One electron in H₄³⁺, with neighbouring nuclei 1.65 bohr apart

Nuclei of charges 1, 1, 1 and 1 are fixed in order round a rhombus of side 1.65 bohr, starting at a 120° corner. In atomic units and in the continuum, an electron has h = −∇²/2 − Σ Zₖ/rₖ. Bound its lowest level E.

Final and intermediate bounds are rounded outwards (lower ones down, upper ones up), with their coefficients and those of P rounded in the safe direction and distances between nuclei down. Gaps come from the printed bounds.

1. The united atom. With kinetic shares 1/4, 1/4, 1/4, 1/4, h is an average of atoms of charge 4, so E ≥ −4²/2 = −8.

2. One function on each nucleus. With K = (κ² − ∇²)/2, each 1/rₖ is K/κ on e^(−κrₖ) and at most K/(2κ) on its K-orthogonal complement (Coulomb Sturmians). In K's inner product their normalized overlap is S = (1 + κd)e^(−κd) at distance d. So h's nth level is at least −κ²/2 if Σ Zₖ + λₙ ≤ 2κ, where λₙ is the nth largest eigenvalue of SₖₗZₗ.
At κ = 2.60, S is at most 0.0725 (d = 1.65) and 0.0050 (d = 1.65√3), and λ₁ is at most the largest row sum with the weights 1, 0.79, 1, 0.79:
nuclei 1 and 3: 1 + 2.58·0.0725 ≤ 1.188
nuclei 2 and 4: 1 + (2·0.0725 + 0.79·0.0050)/0.79 ≤ 1.189
As 4 + 1.189 ≤ 2·2.60, E ≥ −2.60²/2 = −3.38.

3. Sharing between pairs of nuclei. Take a charge 1 from each end of 1–3 and a charge 1 from each end of 2–4, and share the kinetic energy in proportion to charge. That makes h an average of diatomics h′ with charges 2 and 2. Rounding a length down only lowers the lowest level of h′ (Lieb and Simon). Let R be a diatomic's length, and r₁ and r₂ the distances to its ends. Put ξ = (r₁ + r₂)/R, η = (r₂ − r₁)/R, x = η² and ψ = (ξ + c)^σ·e^(−pξ)P(x), with σ = 4R/(2p) − 1. Then h′ψ/ψ + 2p²/R² = (GP/P − f)/(2r₁r₂), where y = 1/(ξ + c),
f = σ[2pc + σ + 1 − 2(p(c² − 1) + cσ)y + (σ − 1)(c² − 1)y²] and GP = (1 − x)(p²P − 2P′ − 4xP″) + 4xP′.
By Barta's inequality, P > 0 and GP ≥ P·max f prove that h′ is at least −2p²/R². P comes from the power series, and a polynomial is nonnegative on [0, 1] if its coefficients' running sums are.
R = 1.65, p = 2.18: σ = 6.6/4.36 − 1 ≈ 0.51376, and c = 0.89 gives f ≤ 2.772 − 0.004y + 0.052y² ≤ 2.785 for 0 < y ≤ 1/1.89. P = 1 + 0.983x + 0.256x² + 0.032x³ has GP − 2.785P = 0.0014 + 0.0075542x − 0.0079548x² + 0.1903424x³ − 0.1520768x⁴, with running sums 0.0014, 0.0089542, 0.0009994, 0.1913418, 0.039265. So h′ ≥ −2·2.18²/1.65² ≥ −3.492.
R = 2.85, p = 3.36: σ = 11.4/6.72 − 1 ≈ 0.69643, and c = 0.9 gives f ≤ 5.394 + 0.017y + 0.041y² ≤ 5.415 for 0 < y ≤ 1/1.9. P = 1 + 2.93x + 1.95x² + 0.58x³ + 0.1x⁴ has GP − 5.415P = 0.0146 + 0.102978x − 0.023058x² + 0.152548x³ + 1.239492x⁴ − 1.12896x⁵, with running sums 0.0146, 0.117578, 0.09452, 0.247068, 1.48656, 0.3576. So h′ ≥ −2·3.36²/2.85² ≥ −2.780.
Hence E ≥ −(1/2)·3.492 − (1/2)·2.780 = −3.136.

4. A trial state. Put (3 + 3s + s²)e^(−s) at the centre of charge, with s = 2.3r. Its kinetic energy is (3/22)·2.3², and its potential is 2.3·v(s), with v = 1/s − (1/s + 148/99 + 98s/99 + 4s²/11 + 2s³/27 + 2s⁴/297)e^(−2s).
Charge 2 at distance 0.825: s = 1.8975 and v ≥ 0.39654.
Charge 2 at distance 1.65√(3/4): s ≤ 3.2866 and v ≥ 0.28694.
So E ≤ (3/22)·2.3² − 2.3·(2·0.39654 + 2·0.28694) ≤ −2.422.

Result: −3.136 ≤ E ≤ −2.422. Relative to the trial state's total binding, 2.422, the gaps are 230% (united atom), 39.6% (Sturmians) and 29.5% (pairs of nuclei). A Gaussian basis gives −2.525 (uncertified), 0.611 above the lower bound and 0.103 below the upper. The nuclei repel by 5/1.65 + 1/(1.65√3) ≥ 3.380, so the total is at least 0.244, above the −1/2 of separated nuclei.

Second case. Nuclei of charges 1, 1, 1 and 1 are fixed in order round a rhombus of side 2 bohr, starting at a 120° corner.

1. The united atom. As in the last case.

2. One function on each nucleus.
At κ = 2.55, S is at most 0.0372 (d = 2) and 0.0015 (d = 2√3), and λ₁ is at most the largest row sum with the weights 1, 0.79, 1, 0.79:
nuclei 1 and 3: 1 + 2.58·0.0372 ≤ 1.096
nuclei 2 and 4: 1 + (2·0.0372 + 0.79·0.0015)/0.79 ≤ 1.096
As 4 + 1.096 ≤ 2·2.55, E ≥ −2.55²/2 ≥ −3.252.

3. Sharing between pairs of nuclei. Take a charge 1 from each end of 1–3 and a charge 1 from each end of 2–4, and share the kinetic energy in proportion to charge. That makes h an average of diatomics h′ with charges 2 and 2. Rounding a length down only lowers the lowest level of h′ (Lieb and Simon).
R = 2, p = 2.53: σ = 8/5.06 − 1 ≈ 0.58103, and c = 0.896 gives f ≤ 3.553 − 0.025y + 0.049y² ≤ 3.554 for 0 < y ≤ 1/1.896. P = 1 + 1.42x + 0.51x² + 0.08x³ has GP − 3.554P = 0.0069 + 0.041698x + 0.162641x² + 0.323293x³ − 0.512072x⁴, with running sums 0.0069, 0.048598, 0.211239, 0.534532, 0.02246. So h′ ≥ −2·2.53²/2² ≥ −3.201.
R = 3.46, p = 3.96: σ = 13.84/7.92 − 1 ≈ 0.74747, and c = 0.9 gives f ≤ 6.635 + 0.120y + 0.036y² ≤ 6.709 for 0 < y ≤ 1/1.9. P = 1 + 4.48x + 4.28x² + 1.79x³ + 0.43x⁴ has GP − 6.709P = 0.0126 + 0.035648x + 0.04916x² + 0.043706x³ + 6.748154x⁴ − 6.743088x⁵, with running sums 0.0126, 0.048248, 0.097408, 0.141114, 6.889268, 0.14618. So h′ ≥ −2·3.96²/3.46² ≥ −2.620.
Hence E ≥ −(1/2)·3.201 − (1/2)·2.620 ≥ −2.911.

4. A trial state. Put (3 + 3s + s²)e^(−s) at the centre of charge, with s = 2r. Its kinetic energy is (3/22)·2², and its potential is 2·v(s), with v = 1/s − (1/s + 148/99 + 98s/99 + 4s²/11 + 2s³/27 + 2s⁴/297)e^(−2s).
Charge 2 at distance 1: s = 2 and v ≥ 0.38773.
Charge 2 at distance 2√(3/4): s ≤ 3.4642 and v ≥ 0.27531.
So E ≤ (3/22)·2² − 2·(2·0.38773 + 2·0.27531) ≤ −2.106.

Result: −2.911 ≤ E ≤ −2.106. Relative to the trial state's total binding, 2.106, the gaps are 280% (united atom), 54.4% (Sturmians) and 38.2% (pairs of nuclei). A Gaussian basis gives −2.211 (uncertified). The nuclei repel by 5/2 + 1/(2√3) ≥ 2.788, so the total is at least −0.123, above the −1/2 of separated nuclei.

Third case. Nuclei of charges 1, 1, 1 and 1 are fixed in order round a rhombus of side 3 bohr, starting at a 120° corner.

1. The united atom. As in the last case.

2. One function on each nucleus.
At κ = 2.51, S is at most 0.0046 (d = 3) and 0.0001 (d = 3√3), and λ₁ is at most the largest row sum with the weights 1, 0.78, 1, 0.78:
nuclei 1 and 3: 1 + 2.56·0.0046 ≤ 1.012
nuclei 2 and 4: 1 + (2·0.0046 + 0.78·0.0001)/0.78 ≤ 1.012
As 4 + 1.012 ≤ 2·2.51, E ≥ −2.51²/2 ≥ −3.151.

3. A ball around each nucleus. For any vector field F, −∇² ≥ div F − F². Take F outward, of size Z(1 − x²) with x = r/a, in disjoint balls of radius a, and zero outside. In a ball that leaves the potential −W, with W ≤ Z²(1 − x²)²/2 + 2Zx/a + Σ Zₖ/(dₖ − ax), summed over the other nuclei at distances dₖ. That sum is convex, so it lies below its chord. The resulting quartic is convex for x ≥ 0.6, and below that x² − x⁴/2 ≥ 0.82x². Outside the balls the attraction is harmonic, so it peaks on a surface, where it's below W. Hence E ≥ −max W.
Nuclei 1 and 3, a = 1.5: the chord runs from 3/3 = 1 to 3/1.5 = 2, so
W ≤ 1.5 + 2.334x − x² + x⁴/2 ≤ max(1.5 + 0.6·2.334 − 0.36·0.82, 3.334) = 3.334.
Nuclei 2 and 4, a = 1.5: the chord runs from 2/3 + 1/5.196 ≤ 0.8592 to 2/1.5 + 1/3.696 ≤ 1.604, so
W ≤ 1.3592 + 2.079x − x² + x⁴/2 ≤ max(1.3592 + 0.6·2.079 − 0.36·0.82, 2.9382) ≤ 2.939.
So E ≥ −3.334.

4. A trial state. Put (3 + 3s + s²)e^(−s) at the centre of charge, with s = 1.5r. Its kinetic energy is (3/22)·1.5², and its potential is 1.5·v(s), with v = 1/s − (1/s + 148/99 + 98s/99 + 4s²/11 + 2s³/27 + 2s⁴/297)e^(−2s).
Charge 2 at distance 1.5: s = 2.25 and v ≥ 0.36641.
Charge 2 at distance 3√(3/4): s ≤ 3.8972 and v ≥ 0.24956.
So E ≤ (3/22)·1.5² − 1.5·(2·0.36641 + 2·0.24956) ≤ −1.541.

Result: −3.151 ≤ E ≤ −1.541. Relative to the trial state's total binding, 1.541, the gaps are 419% (united atom), 104% (Sturmians) and 116% (balls). A Gaussian basis gives −1.653 (uncertified). The nuclei repel by 5/3 + 1/(3√3) ≥ 1.859, so the total is at least −1.292, which doesn't exclude binding below −1/2.